Certified correlations of the spin-½ XXZ chain

Each site n ∈ ℤ has a spin Sₙ of length ½ (ħ = 1), and

H = Σₙ [−(SˣₙSˣₙ₊₁ + SʸₙSʸₙ₊₁) − 0.5 SᶻₙSᶻₙ₊₁].

Bound the mean of O = SˣₙSˣₙ₊₂ + SʸₙSʸₙ₊₂, averaged over n, in every ground state, and then other correlations.

Bounds are rounded outwards (lower ones down, upper ones up). Widths come from the printed bounds.

The spectrum of O runs from −0.5 to 0.5. A matrix-product state of bond dimension χ = 48 has energy at most U = −0.2745 per site. A ground state of H is a trial state for H + tΣₙO, so if that operator's energy is at least L(t), then t⟨O⟩ ≥ L(t) − U.

For t = 0.25, that operator is the sum of the translates of

K = −0.5 (Sˣ₁Sˣ₂ + Sʸ₁Sʸ₂) − 0.5 (Sˣ₂Sˣ₃ + Sʸ₂Sʸ₃) − 0.25 Sᶻ₁Sᶻ₂ − 0.25 Sᶻ₂Sᶻ₃ + 0.25 (Sˣ₁Sˣ₃ + Sʸ₁Sʸ₃).

The sectors of K begin at (1 − 2√2)/8 ≈ −0.229 for total Sᶻ = ±½ and −0.125 for ±3/2. So ⟨O⟩ ≥ (−0.229 + 0.2745)/0.25 ≥ 0.182.

For t = −0.5, take

K = −0.03 (Sˣ₁Sˣ₂ + Sʸ₁Sʸ₂) − 0.47 (Sˣ₂Sˣ₃ + Sʸ₂Sʸ₃) − 0.47 (Sˣ₃Sˣ₄ + Sʸ₃Sʸ₄) − 0.03 (Sˣ₄Sˣ₅ + Sʸ₄Sʸ₅) + 0.01 Sᶻ₁Sᶻ₂ − 0.26 Sᶻ₂Sᶻ₃ − 0.26 Sᶻ₃Sᶻ₄ + 0.01 Sᶻ₄Sᶻ₅ − 0.23 (Sˣ₁Sˣ₃ + Sʸ₁Sʸ₃) − 0.04 (Sˣ₂Sˣ₄ + Sʸ₂Sʸ₄) − 0.23 (Sˣ₃Sˣ₅ + Sʸ₃Sʸ₅).

The sectors of K begin at −0.429 for total Sᶻ = ±½, −0.348 for ±3/2 and −0.125 for ±5/2. So ⟨O⟩ ≤ (−0.429 + 0.2745)/(−0.5) ≤ 0.309.

Averaged over translations, any state's density matrix on S₁…S₇ has equal marginals on its first and last six spins. Minimizing the energy over all such matrices, at round values of t picked with hindsight from the optimization below, gives:

t | L(t) | ⟨O⟩
−1 | −0.567 | ≤ 0.293
−0.5 | −0.419 | ≤ 0.289
−0.2 | −0.3333 | ≤ 0.294
0.1 | −0.2548 | ≥ 0.197
0.2 | −0.2313 | ≥ 0.216
0.5 | −0.203 | ≥ 0.143

With t optimized for each side, and shown rounded, the interval closes as follows. Each row rests on separate certificates, which are not printed. Widths are fractions of the operator's spectral range.

cluster | L(0) | best t (lower, upper) | ⟨O⟩ | width | time
S₁S₂S₃ | −0.297 | 0.39, −0.57 | 0.203 to 0.376 | 17% | 0.03 s
S₁…S₄ | −0.297 | 0.39, −0.57 | 0.203 to 0.376 | 17% | 0.05 s
S₁…S₅ | −0.2842 | 0.289, −0.60 | 0.209 to 0.307 | 9.8% | 0.06 s
S₁…S₆ | −0.2842 | 0.289, −0.63 | 0.209 to 0.306 | 9.7% | 0.09 s
S₁…S₇ | −0.2799 | 0.232, −0.43 | 0.217 to 0.288 | 7.1% | 0.2 s

Without any U, S₁…S₇ allows −0.354 to 0.354; with U = −0.24999 (χ = 1), 0.142 to 0.315; with U = −0.2721 (χ = 2), 0.207 to 0.292.

The same method bounds other means. The last two columns, from the density matrix that gives L(0) and from the trial state, are uncertified.

operator | spectral range | proved on S₁…S₇ | width | at L(0) | trial state
SˣₙSˣₙ₊₁ + SʸₙSʸₙ₊₁ | 1 | 0.300 to 0.327 | 2.7% | 0.319 | 0.311
SᶻₙSᶻₙ₊₁ | 0.5 | −0.105 to −0.051 | 11% | −0.079 | −0.072
SᶻₙSᶻₙ₊₂ | 0.5 | −0.051 to 0.004 | 11% | −0.024 | −0.020
SˣₙSˣₙ₊₂ + SʸₙSʸₙ₊₂ | 1 | 0.217 to 0.288 | 7.1% | 0.258 | 0.246
SᶻₙSᶻₙ₊₃ | 0.5 | −0.041 to 0.008 | 9.8% | −0.016 | −0.010
SˣₙSˣₙ₊₃ + SʸₙSʸₙ₊₃ | 1 | 0.186 to 0.280 | 9.4% | 0.240 | 0.218
SᶻₙSᶻₙ₊₄ | 0.5 | −0.050 to 0.028 | 16% | −0.011 | −0.005
SˣₙSˣₙ₊₄ + SʸₙSʸₙ₊₄ | 1 | 0.161 to 0.287 | 13% | 0.232 | 0.198
SᶻₙSᶻₙ₊₅ | 0.5 | −0.048 to 0.021 | 14% | −0.016 | −0.003

These averages over n have consequences. The spins Sₙ and Sₙ₊₁ are entangled for at least some n, as 0.3 > 0.25, the limit for separable states. The term −0.5 SᶻₙSᶻₙ₊₁ has a positive mean energy, at least 0.025. The signs of ⟨SᶻₙSᶻₙ₊₂⟩, ⟨SᶻₙSᶻₙ₊₃⟩, ⟨SᶻₙSᶻₙ₊₄⟩ and ⟨SᶻₙSᶻₙ₊₅⟩ stay open.